BeC₃²¹⁺ as an irregular cluster: a two-sided bound from Temple's inequality, with the next level bounded by Sturmians

An electron moves around these fixed nuclei, with positions (x, y, z) in bohr:
  1: charge 4 at (0.11, −0.18, 0.04)
  2: charge 6 at (0.04, 0.01, −0.14)
  3: charge 6 at (−0.17, −0.05, 0.04)
  4: charge 6 at (0.1, 0.1, 0.1)
E is the ground-state energy. In atomic units, without the constant repulsion between the nuclei, H = −∇²/2 + V, where V is the sum over the nuclei of −(charge)/(distance from the nucleus). Write Δ for ∇².
A variational calculation with many Gaussians gives E ≈ −84.11 (computed). It guides the search, but the proof does not rely on it. The task is to bound E from both sides, without a basis set. Proved bounds are rounded outwards at each step, and the window comes from the printed bounds.

Let E₁ be the next level. On these states (H − E)(H − E₁) ≥ 0, as no level lies between. For a trial state with mean ⟨H⟩ < E₁ and variance σ² = ⟨H²⟩ − ⟨H⟩², that gives
  ⟨H⟩ − σ²/(E₁ − ⟨H⟩) ≤ E ≤ ⟨H⟩ (Temple's inequality).
E₁ may be replaced by a proved lower bound that is still above ⟨H⟩, but not by a variational estimate, which is too high. So first bound E₁ from below.

Let T = (k² − ∇²)/2. By the Birman–Schwinger principle, H has as many levels below −k²/2 as −kT⁻¹V has eigenvalues above k. For one nucleus of charge Z, that operator's eigenvalues are Z/n, and its eigenfunctions are the Sturmians of shell n, which are hydrogen-like orbitals that all have the exponent k. Keep the shells n ≤ N on each nucleus, and raise its other eigenvalues to Z/(N + 1). In the inner product ⟨f|T|g⟩, that gives
  −kT⁻¹V ≤ C + F,
where the number C is the sum of Z/(N + 1) over the nuclei, and F is the sum of Z(1/n − 1/(N + 1)) times the projection on each shell that is kept. F has finite rank, so its eigenvalues are those of a small matrix of the Sturmians' overlaps. These are polynomials times exponentials, such as (1 + kR) exp(−kR) for two 1s Sturmians a distance R apart. If C plus F's second largest eigenvalue on these states is at most k, then E₁ ≥ −k²/2. Here are the smallest such k, rounded up, as shells are added:
  N | size of the matrix | C | k | F's two largest eigenvalues | −k²/2, rounded down
  1 | 4 | 11.000 | 13.8 | 3.683, 2.800 | −96
  2 | 20 | 7.333 | 11.3 | 6.724, 3.884 | −64
  3 | 56 | 5.500 | 10.7 | 8.765, 5.151 | −58
At k = 10.7, the condition was verified in interval arithmetic, which proves E₁ ≥ −58.

Terms that are alike share a coefficient, and are written as sums:
  Σ is over all the nuclei
  Σ_B is over nucleus 2
  Σ_D is over nucleus 4
  Σ_K is over the pair (1, 2), 0.27 apart
  Σ_L is over the pair (2, 4), 0.26 apart
  Σ_N is over the pair (1, 4), 0.29 apart
  Σ_P is over the pair (3, 4), 0.31 apart
  Σ_T is over the triple (1, 2, 4)
Inside a sum, a, b and d are the electron's distances from the first, second and third nucleus. So |∇a| = 1 and Δa = 2/a, and c = ∇a·∇b is the cosine of the angle between the directions to the two nuclei. Also r² = x² + y² + z².

Now take ψ = P, with P a combination of Slater-like functions, so that Hψ = VP − ΔP/2. The variance is the mean square of Hψ/ψ − ⟨H⟩, the deviation of the local energy. The tables of regions show where that is large, but do not steer the search. Each round scans a fixed list of functions, with exponents and constants sized from the variational calculation, skipping any that are nearly combinations of those in use. Of the candidates that do not raise ⟨H⟩ too far, it keeps the one that gives the least σ². The others shown are sampled afterwards, favouring a low σ² or ⟨H⟩ but leaving out near-ties with the one kept. These rounds are only computed, and the last state is then treated rigorously.

Using the computed E, draw an exponent at random near 0.9√(−2E), and round it. Start with equal orbitals on all the nuclei, P = Σ(exp(−12a)).
Then ⟨H⟩ ≈ −76.5 and σ² ≈ 3200. Temple's correction is about 3200/19 ≈ 170.

Round 1. The variance comes from these regions:
  region | probability | share of σ² | mean deviation there
  within 0.1 of nucleus 1 | 9% | 38% | 60
  within 0.1 of nucleus 2 | 10% | 15% | 21
  within 0.1 of nucleus 3 | 8% | 18% | 36
  within 0.1 of nucleus 4 | 9% | 17% | 29
  in between | 62% | 12% | −21
  over 0.3 from every nucleus | 2% | under 0.5% | −13
Some of the candidates have these Laplacians:
  f = exp(−12√(0.1 + r²)), Δf = (144r²/(0.1 + r²) + 12r²/((0.1 + r²)√(0.1 + r²)) − 36/√(0.1 + r²)) exp(−12√(0.1 + r²)).
  f = Σ_K((b² − a²) exp(−40b)), Δf = Σ_K((80a²/b − 240b − 1600a² + 160ac + 1600b²) exp(−40b)).
  f = Σ_N(ab exp(−10a − 10b)), Δf = Σ_N((2a/b + 2b/a − 20a(2 + c) − 20b(2 + c) + 2c + 200ab(1 + c)) exp(−10a − 10b)).
  f = exp(−12√(0.03 + r²)), Δf = (144r²/(0.03 + r²) + 12r²/((0.03 + r²)√(0.03 + r²)) − 36/√(0.03 + r²)) exp(−12√(0.03 + r²)).
With the coefficients that minimize σ² for each of the 90 candidates, the results include:
  function | its coefficient | ⟨H⟩ | σ²
  exp(−12√(0.1 + r²)) | 67 | −83.25 | 113
  Σ_K((b² − a²) exp(−40b)) | 2.9 | −76.77 | 2860
  Σ_N(ab exp(−10a − 10b)) | 520 | −80.11 | 615
  exp(−12√(0.03 + r²)) | 14 | −83.28 | 189
Keep exp(−12√(0.1 + r²)). Rounded, P = Σ(exp(−12a)) + 70 exp(−12√(0.1 + r²)).
Then ⟨H⟩ ≈ −83.2 and σ² ≈ 110. Temple's correction is about 110/25 ≈ 4.4.

Round 2. The variance comes from these regions:
  region | probability | share of σ² | mean deviation there
  within 0.1 of nucleus 1 | 4% | 33% | 11
  within 0.1 of nucleus 2 | 7% | 23% | −16
  within 0.1 of nucleus 3 | 5% | 7% | −10
  within 0.1 of nucleus 4 | 6% | 12% | −14
  in between | 74% | 22% | 2
  over 0.3 from every nucleus | 4% | 3% | 9
Some of the candidates have these Laplacians:
  f = Σ_P(exp(−10a − 10b)), Δf = Σ_P((−20/a − 20/b + 200 + 200c) exp(−10a − 10b)).
  f = Σ_K((a − b) exp(−12a)), Δf = Σ_K((2/a − 2/b − 48 + 24b/a + 144a − 144b + 24c) exp(−12a)).
  f = Σ_L(exp(−10a − 10b)), Δf = Σ_L((−20/a − 20/b + 200 + 200c) exp(−10a − 10b)).
  f = Σ_N(exp(−9.6a − 2.4b)), Δf = Σ_N((−19.2/a − 4.8/b + 5.76(17 + 8c)) exp(−9.6a − 2.4b)).
With the coefficients that minimize σ² for each of the 89 candidates, the results include:
  function | its coefficient | ⟨H⟩ | σ²
  Σ_P(exp(−10a − 10b)) | 5.4 | −83.34 | 101
  Σ_K((a − b) exp(−12a)) | 1.8 | −83.58 | 51.1
  Σ_L(exp(−10a − 10b)) | 6.1 | −83.58 | 78.1
  Σ_N(exp(−9.6a − 2.4b)) | −1.3 | −83.34 | 68.5
Keep Σ_K((a − b) exp(−12a)). Rounded, P = Σ(exp(−12a)) + 50 exp(−12√(0.1 + r²)) + 2 Σ_K((a − b) exp(−12a)).
Then ⟨H⟩ ≈ −83.6 and σ² ≈ 52. Temple's correction is about 52/26 ≈ 2.0.

Round 3. The variance comes from these regions:
  region | probability | share of σ² | mean deviation there
  within 0.1 of nucleus 1 | 3% | 4% | −1
  within 0.1 of nucleus 2 | 8% | 21% | −10
  within 0.1 of nucleus 3 | 6% | 15% | −4
  within 0.1 of nucleus 4 | 6% | 17% | −7
  in between | 73% | 38% | 2
  over 0.3 from every nucleus | 4% | 5% | 9
Some of the candidates have these Laplacians:
  f = Σ_N(ab exp(−6a − 6b)), Δf = Σ_N((2a/b + 2b/a − 12a(2 + c) − 12b(2 + c) + 2c + 72ab(1 + c)) exp(−6a − 6b)).
  f = Σ_D(a exp(−20a)), Δf = Σ_D((2/a − 80 + 400a) exp(−20a)).
  f = z exp(−12√(0.03 + r²))/(0.03 + r²), Δf = (−60z/((0.03 + r²)√(0.03 + r²)) − 10z/(0.03 + r²)² + 144r²z/(0.03 + r²)² + 60r²z/((0.03 + r²)²√(0.03 + r²)) + 8r²z/(0.03 + r²)³) exp(−12√(0.03 + r²)).
  f = Σ_K(b exp(−12a)), Δf = Σ_K((2/b − 24b/a + 144b − 24c) exp(−12a)).
With the coefficients that minimize σ² for each of the 88 candidates, the results include:
  function | its coefficient | ⟨H⟩ | σ²
  Σ_N(ab exp(−6a − 6b)) | −15 | −83.66 | 48.2
  Σ_D(a exp(−20a)) | 1.9 | −83.62 | 46.9
  z exp(−12√(0.03 + r²))/(0.03 + r²) | no gain (meaning under about 1%)
  Σ_K(b exp(−12a)) | −0.96 | −83.60 | 50.3
  Σ_T(exp(−4a − 4b − 4d)) | 3.1 | −83.78 | 37.0
Keep Σ_T(exp(−4a − 4b − 4d)). Rounded, P = Σ(exp(−12a)) + 44 exp(−12√(0.1 + r²)) + 2 Σ_K((a − b) exp(−12a)) + 3 Σ_T(exp(−4a − 4b − 4d)).
Then ⟨H⟩ ≈ −83.8 and σ² ≈ 37. Temple's correction is about 37/26 ≈ 1.4.

Round 4. The variance comes from these regions:
  region | probability | share of σ² | mean deviation there
  within 0.1 of nucleus 1 | 4% | 9% | 5
  within 0.1 of nucleus 2 | 8% | 18% | −8
  within 0.1 of nucleus 3 | 5% | 22% | −7
  within 0.1 of nucleus 4 | 7% | 12% | −5
  in between | 73% | 35% | 1.3
  over 0.3 from every nucleus | 3% | 4% | 7
Some of the candidates have these Laplacians:
  f = r² exp(−12√(0.1 + r²)), Δf = (6 + 144r⁴/(0.1 + r²) + 12r⁴/((0.1 + r²)√(0.1 + r²)) − 84r²/√(0.1 + r²)) exp(−12√(0.1 + r²)).
  f = Σ_P(a² exp(−12b)), Δf = Σ_P((6 − 24a²/b + 144a² − 48ac) exp(−12b)).
  f = Σ_B(a³ exp(−12a)), Δf = Σ_B((12a − 96a² + 144a³) exp(−12a)).
  f = Σ_K(exp(−9.6a − 2.4b)), Δf = Σ_K((−19.2/a − 4.8/b + 5.76(17 + 8c)) exp(−9.6a − 2.4b)).
  f = Σ_B(a² exp(−12a)), Δf = Σ_B((6 − 72a + 144a²) exp(−12a)).
With the coefficients that minimize σ² for each of the 87 candidates, the results include:
  function | its coefficient | ⟨H⟩ | σ²
  r² exp(−12√(0.1 + r²)) | −87 | −83.95 | 29.9
  Σ_P(a² exp(−12b)) | −0.81 | −83.79 | 36.3
  Σ_B(a³ exp(−12a)) | −43 | −83.90 | 32.3
  Σ_K(exp(−9.6a − 2.4b)) | −1.1 | −83.86 | 29.1
  Σ_B(a² exp(−12a)) | −22 | −83.88 | 27.9
Keep Σ_B(a² exp(−12a)). Rounded, P = Σ(exp(−12a)) + 53 exp(−12√(0.1 + r²)) + 2 Σ_K((a − b) exp(−12a)) + 2.6 Σ_T(exp(−4a − 4b − 4d)) − 22 Σ_B(a² exp(−12a)).
Then ⟨H⟩ ≈ −83.9 and σ² ≈ 29. Temple's correction is about 29/26 ≈ 1.1.

Round 5. The variance comes from these regions:
  region | probability | share of σ² | mean deviation there
  within 0.1 of nucleus 1 | 4% | 10% | 4
  within 0.1 of nucleus 2 | 9% | 8% | −3
  within 0.1 of nucleus 3 | 5% | 25% | −7
  within 0.1 of nucleus 4 | 7% | 16% | −6
  in between | 73% | 36% | 1.2
  over 0.3 from every nucleus | 2% | 5% | 3
Some of the candidates have these Laplacians:
  f = Σ_L((b − a) exp(−12b)), Δf = Σ_L((−2/a + 2/b − 48 + 24a/b − 144a + 144b + 24c) exp(−12b)).
  f = Σ_K(exp(−10a − 10b)), Δf = Σ_K((−20/a − 20/b + 200 + 200c) exp(−10a − 10b)).
  f = Σ_N(exp(−20a − 20b)), Δf = Σ_N((−40/a − 40/b + 800 + 800c) exp(−20a − 20b)).
With the coefficients that minimize σ² for each of the 86 candidates, the results include:
  function | its coefficient | ⟨H⟩ | σ²
  Σ_L((b − a) exp(−12b)) | no gain
  Σ_K(exp(−10a − 10b)) | −1.1 | −83.89 | 26.7
  Σ_K(exp(−9.6a − 2.4b)) | −0.94 | −83.94 | 22.2
  Σ_N(exp(−20a − 20b)) | no gain
Keep Σ_K(exp(−9.6a − 2.4b)). Rounded, P = Σ(exp(−12a)) + 50 exp(−12√(0.1 + r²)) + 0.9 Σ_K((a − b) exp(−12a)) + 4 Σ_T(exp(−4a − 4b − 4d)) − 20 Σ_B(a² exp(−12a)) − 0.9 Σ_K(exp(−9.6a − 2.4b)).
Then ⟨H⟩ ≈ −83.94 and σ² ≈ 22. Temple's correction is about 22/26 ≈ 0.85.
One more round still finds a gain, but only five rounds were planned, so stop here.

For the last state kept, integration with interval arithmetic on boxes, with separate bounds at the nuclei and far away, gives −83.980 ≤ ⟨H⟩ ≤ −83.897 and σ² ≤ 22.6. Temple's correction is at most 22.6/25.8 ≤ 0.876, which proves −84.856 ≤ E ≤ −83.897, a window of 0.96.